Quantum bond vibrations in a C₁₈H₁₂ skeleton with one five-membered ring, two six-membered rings and one seven-membered ring

In a Su–Schrieffer–Heeger model without Coulomb terms, 18 π electrons in all, each of spin ½, move on 18 carbon atoms, bonded along 1–2–3–4–5–6–7–1, 3–14–13–12–11–4, 5–10–9–8–6, 11–18–17–16–15–12. The one-electron matrix h has −t on each of the 21 bonds, and each t is the coordinate of its own untruncated oscillator, with the potential (t − 1)²/κ and the quantum ω. In units of an unstrained bond's hopping, κ = 1 and ω = 0.1. Enclose the ground energy E, counted from the free oscillators' zero-point energy.

Bounds are rounded outwards (lower ones down, upper ones up), and both terms of a bond's energy are rounded so as to lower it. The tables' gaps come from the printed numbers.

At t = 1, det(x + h) = x¹⁸ − 21x¹⁶ + 180x¹⁴ − 2x¹³ − 820x¹² + 26x¹¹ + 2165x¹⁰ − 126x⁹ − 3385x⁸ + 290x⁷ + 3066x⁶ − 330x⁵ − 1499x⁴ + 170x³ + 339x² − 28x − 25. The occupied Hückel levels are −2.501, −2.152, −1.804, −1.496, −1.374, −1.096, −0.842, −0.727, −0.439, which before rounding give −24.861. A Lewis structure that doubles 1–2, 3–4, 5–10, 6–7, 8–9, 11–18, 12–15, 13–14, 16–17, at t = 2, gives E ≤ −9·3 = −27.

At any geometry the electrons' energy is at least −tr|X|, with X = h − μ, and tr|X| ≤ tr(A + XA⁻¹X)/2 for every matrix A > 0. That is quadratic in the t's, so H lies above a set of softened harmonic oscillators. For μ = 0 and a diagonal A, each atom adds −A/2. A bond gains −ct², with c the mean of 1/A on its two atoms, and its ground energy is −c/(1 − κc) + (ω/2)(√(1 − κc) − 1).
A = 2.5, as in McClelland's bound, gives E ≥ −18·1.25 − 21(0.6667 + 0.0113) = −36.738. Better, take A = 2.4 on the twelve atoms with two bonds and 2.8 on the six atoms with three bonds:
eight bonds of type 2–2: c = 5/12, 1 − κc = 7/12, energy −0.7143 − 0.0119
eight bonds of type 2–3: c = 65/168, 1 − κc = 103/168, energy −0.6311 − 0.0109
five bonds of type 3–3: c = 5/14, 1 − κc = 9/14, energy −0.5556 − 0.01
So E ≥ −(12·2.4 + 6·2.8)/2 − 8·0.7262 − 8·0.642 − 5·0.5656 = −36.5736.

From above, relaxing the bonds to t = 1 + κp, with p the bond order, moves the levels to −3.89, −3.42, −2.90, −2.46, −2.21, −1.71, −1.44, −1.18, −0.78, at an elastic cost of 7.585. From the unrounded levels, that determinant gives E ≤ −32.400, and mixing in states with one phonon and one electron–hole pair gives E ≤ −32.488 (50 ms). The unrounded levels' HOMO–LUMO gap goes from 0.739 to 1.341. The tables give upper minus lower bound relative to the upper bound's gain over Hückel, here 7.627. The choice A = |X|, with μ at the Fermi level, makes the inequality exact at one geometry. At the relaxed one its diagonal is 2.18, 2.05, 2.43, 2.34, 2.36, 2.40, 2.04, 2.05, 2.16, 2.05, 2.45, 2.47, 2.14, 2.16, 2.15, 2.20, 2.20, 2.15. The first two rows are worked above, and each later bound is a separate certificate with a full matrix A.
A | E ≥ | gap
a number | −36.738 | 56%
by number of bonds | −36.5736 | 54%
|X| with every t ≈ 1.59 | −33.107 | 8.1%
|X| at the relaxed geometry | −32.795 | 4.0%
optimized (90 ms) | −32.784 | 3.9%

At the relaxed geometry the comparison potential touches the true one and is convex, so for classical nuclei that geometry is the global minimum (to 10⁻⁶ in energy). The optimized A leaves frequencies of 0.40 to 0.80 times ω. Against the determinant it loses 0.384, 2.4% of that in the potential's minimum and 97.6% in zero-point energy, while the phonon admixture gains 0.088. Uncertified:
bonds | Hückel p | relaxed t | mean t in the lower bound
1–2, 8–9 | 0.68 | 1.72 | 1.70
1–7 | 0.64 | 1.59 | 1.60
2–3 | 0.55 | 1.52 | 1.52
3–4 | 0.54 | 1.59 | 1.57
3–14 | 0.52 | 1.48 | 1.48
4–5 | 0.51 | 1.49 | 1.49
4–11 | 0.49 | 1.46 | 1.46
5–6 | 0.42 | 1.36 | 1.37
5–10 | 0.63 | 1.68 | 1.65
6–7 | 0.60 | 1.66 | 1.63
6–8 | 0.57 | 1.54 | 1.54
9–10 | 0.63 | 1.58 | 1.59
11–12 | 0.53 | 1.57 | 1.56
11–18 | 0.58 | 1.56 | 1.56
12–13 | 0.51 | 1.47 | 1.47
12–15 | 0.57 | 1.56 | 1.56
13–14 | 0.76 | 1.81 | 1.79
15–16 | 0.71 | 1.73 | 1.72
16–17 | 0.62 | 1.59 | 1.58
17–18 | 0.70 | 1.73 | 1.72

one change | range of relaxed t | E ≥, relaxed A | E ≥, optimized A | E ≤ | gap
ω = 0.03 | as above | −32.519 | −32.518 | −32.427 | 1.2%
ω = 0.3 | as above | −33.584 | −33.505 | −32.639 | 11%
ω = 0.5 | as above | −34.373 | −34.182 | −32.767 | 18%
ω = 1 | as above | −36.345 | −35.750 | −33.023 | 33%
κ = 0.1 | 1.04 to 1.08 | −25.662 | −25.662 | −25.625 | 4.8%
κ = 0.2 | 1.08 to 1.15 | −26.460 | −26.459 | −26.388 | 4.6%
κ = 0.3 | 1.12 to 1.23 | −27.256 | −27.254 | −27.151 | 4.5%
κ = 1.2 | 1.42 to 1.97 | −34.378 | −34.362 | −34.018 | 3.8%
κ = 1.5 | 1.48 to 2.22 | unstable | −36.737 | −36.325 | 3.6%